A ring of 16 squares around 1/10 of a flux quantum

A B C · ·
D ○ E F ·
G ○ ○ H I
J ○ K L ·
M N O P ·

A flux f = 1/10 threads the hole ○, and the lettered unit squares are field-free, with Neumann walls. Bound the lowest eigenvalue λ₁ of the continuum magnetic Laplacian.

Bounds, including those on the difference between two levels, are rounded outwards (lower ones down, upper ones up). Gaps and that difference come from the printed bounds.

For an upper bound, let ψ have constant modulus, and let its phase change only across the strips from the hole to the outside: B, D, G, J and N of length 1; CE, EF, HI, KL and KO of length 2. They cross at right angles in E and K, and add like resistors, to Σ1/length = 15/2, so λ₁ ≤ (π/5)²/(16×15/2) ≤ 0.00329.

From below, split ψ into its means on the squares and a remainder, which costs at least π². That gives 1/λ₁ ≤ 1/a + 1/π², where a is the lowest level of the squares' graph Laplacian, with the phase π/5 on MN. Less 0.00189, that matrix has these Gaussian pivots:

square | neighbours | diagonal | pivot
A | B D | 1.99811 | 1.998
B | A C | 1.99811 | 1.498
C | B E | 1.99811 | 1.330
D | A G | 1.99811 | 1.246
E | C F | 1.99811 | 1.196
F | E H | 1.99811 | 1.162
G | D J | 1.99811 | 1.137
H | F I L | 2.99811 | 2.119
I | H | 0.99811 | 0.526
J | G M | 1.99811 | 1.104
K | L O | 1.99811 | 1.998
L | H K P | 2.99811 | 1.591
M | J N | 1.99811 | 1.086
N | M O | 1.99811 | 1.077
O | K N P | 2.99811 | 1.365
P | L O | 1.99811 | 9.3×10⁻⁵

All 16 are positive, so a > 0.00189 and λ₁ ≥ 0.00188. On Crouzeix–Raviart triangles of diameter h:

h | edges | Liu's bound | linear Ritz | gap/Ritz | time
1 | 111 | 0.00214 | 0.00272 | 21% | 10 ms
1/2 | 414 | 0.00227 | 0.00251 | 9.6% | 20 ms
1/4 | 1596 | 0.002339 | 0.002431 | 3.8% | 40 ms
1/8 | 6264 | 0.002365 | 0.002402 | 1.5% | 0.2 s

Given Liu's bound on a higher level, Lehmann–Goerisch with quartic elements encloses two.

f | graph bound | given | λ₁ | λ₂ | strips' bound
1/16 | 0.000740 | λ₃ ≥ 0.274 | 0.0009314 to 0.0009315 | 0.2070 to 0.2071 | π²/7680 ≤ 0.00129
1/10 | 0.00188 | λ₃ ≥ 0.29 | 0.002382 to 0.002383 | 0.1932 to 0.1933 | π²/3000 ≤ 0.00329
1/8 | 0.00295 | λ₃ ≥ 0.301 | 0.003720 to 0.003721 | 0.1837 to 0.1838 | π²/1920 ≤ 0.00515
1/4 | 0.0116 | λ₃ ≥ 0.365 | 0.01476 to 0.01477 | 0.1377 to 0.1378 | π²/480 ≤ 0.0206
3/8 | 0.0258 | λ₃ ≥ 0.436 | 0.03245 to 0.03246 | 0.09842 to 0.09843 | 3π²/640 ≤ 0.0463
7/16 | 0.0340 | λ₃ ≥ 0.472 | 0.04252 to 0.04253 | 0.08291 to 0.08292 | 49π²/7680 ≤ 0.0630
1/2 | 0.0392 | λ₃ ≥ 0.498 | 0.04837 to 0.04838 | 0.07524 to 0.07525 | π²/120 ≤ 0.0823

At f = 1/2 they avoid crossing by 0.0268 to 0.0269, and the lower quartic state has these probabilities, in percent and uncertified:

 1.1  2.8  5.1    ·    ·
 0.2    ○  7.0  8.8    ·
 0.4    ○    ○ 10.2 10.9
 2.0    ○ 10.2 10.7    ·
 4.1  6.6  9.3 10.6    ·